Quenched free energy of a disordered frustrated Ising chain

Ising spins ± sit on an infinite chain. A step adds a spin, with weight x if it equals the last one, times y if it differs from the one before that. Steps are independently of type A with x = 6 or B with x = 4, with probabilities 3/4 and 1/4, and y = 2 throughout. Bound γ = lim ⟨ln Z⟩/N = −βf per step.

Bounds are rounded outwards (lower ones down, upper ones up), as are the least and greatest ratios below. Gaps come from the printed numbers.

The state is the last two spins, equal or not. From the old state (row) to the new (column), the transfer matrices are A = [6 2; 12 1] and B = [4 2; 8 1].

By Jensen, averaging Z itself bounds γ from above: (3/4)A + (1/4)B = [11 4; 22 2]/2 has the characteristic polynomial 2λ² − 13λ − 33 and top eigenvalue (13 + √433)/4 ≈ 8.4522, so γ ≤ 2.1345. Multiplying each type's matrix by some c > 0 only adds ⟨ln c⟩ to γ, but can improve this annealed bound (Morita). Annealing shifts the types' frequencies to 0.799 and 0.201, and c = (3, 4) counters that. It gives [70 26; 140 13]/4, with eigenvalue (83 + √17809)/8 ≈ 27.0563, and subtracting (3/4) ln 3 + (1/4) ln 4 leaves γ ≤ 2.1274. Such weights on runs of 2, 3 and 4 steps give 2.1273816, 2.1273816 and 2.1273816. From below, ln Z is convex in the entries' logarithms, so each entry may be replaced by its geometric mean: [5.4216 2; 10.843 1] has eigenvalue 8.3658, and γ ≥ 2.1241.

End the product of matrices with the column e = (2, 3), which doesn't change γ. A step M after the k steps W multiplies Z by a weighted mean of the ratios of WMe's components to We's, whatever came earlier. So the mean logarithms of the least and greatest ratio bound γ.
k = 0: Ae = (18, 27): 9; Be = (14, 19): 19/3 to 7. So (3/4) ln 9 + (1/4) ln(19/3) ≤ γ ≤ (3/4) ln 9 + (1/4) ln 7, or 2.109 ≤ γ ≤ 2.135.
k = 1: AAe = (162, 243): 9; ABe = (122, 187): 61/9 to 187/27; BAe = (126, 171): 9; BBe = (94, 131): 47/7 to 131/19. So (3/4) ln 9 + (3/16) ln(61/9) + (1/16) ln(47/7) ≤ γ ≤ (3/4) ln 9 + (3/16) ln(187/27) + (1/16) ln(131/19), or 2.1257 ≤ γ ≤ 2.1315.
k = 2: AAAe = (1458, 2187): 9; AABe = (1106, 1651): 6.794 to 553/81; ABAe = (1098, 1683): 9; ABBe = (826, 1259): 6.732 to 413/61; BAAe = (1134, 1539): 9; BABe = (862, 1163): 6.801 to 431/63; BBAe = (846, 1179): 9; BBBe = (638, 883): 883/131 to 319/47. The unrounded ratios give 2.1264 ≤ γ ≤ 2.1278.
k = 3: AAAAe = (13122, 19683): 9; AAABe = (9938, 14923): 6.816 to 6.824; AABAe = (9954, 14859): 9; AABBe = (7474, 11171): 6.757 to 6.767; ABAAe = (9882, 15147): 9; ABABe = (7498, 11507): 6.828 to 6.838; ABBAe = (7434, 11331): 9; ABBBe = (5594, 8539): 6.772 to 6.783; BAAAe = (10206, 13851): 9; BAABe = (7726, 10499): 6.813 to 6.822; BABAe = (7758, 10467): 9; BABBe = (5822, 7867): 6.754 to 6.765; BBAAe = (7614, 10611): 9; BBABe = (5774, 8059): 6.825 to 6.836; BBBAe = (5742, 7947): 9; BBBBe = (4318, 5987): 6.768 to 6.781. The unrounded ratios give 2.12729 ≤ γ ≤ 2.12761.

Gaps are relative to the plain annealed bound's excess over the last row's midpoint, 0.0071.
k | sequences | γ ≥ | γ ≤ | gap | time
3 | 16 | 2.12729 | 2.12761 | 4.5% | <0.01 s
4 | 32 | 2.127330 | 2.127402 | 1.0% | <0.01 s
5 | 64 | 2.127376 | 2.127394 | 0.25% | <0.01 s
6 | 128 | 2.1273788 | 2.1273827 | 0.055% | <0.01 s
7 | 256 | 2.12738127 | 2.12738216 | 0.013% | <0.01 s

The periodic chain AABA = [3720 838; 5532 1265] grows at 2.1278 per step, above γ. Long pure stretches, with eigenvalues 9 and (5 + √73)/2, give 2.1261, below γ.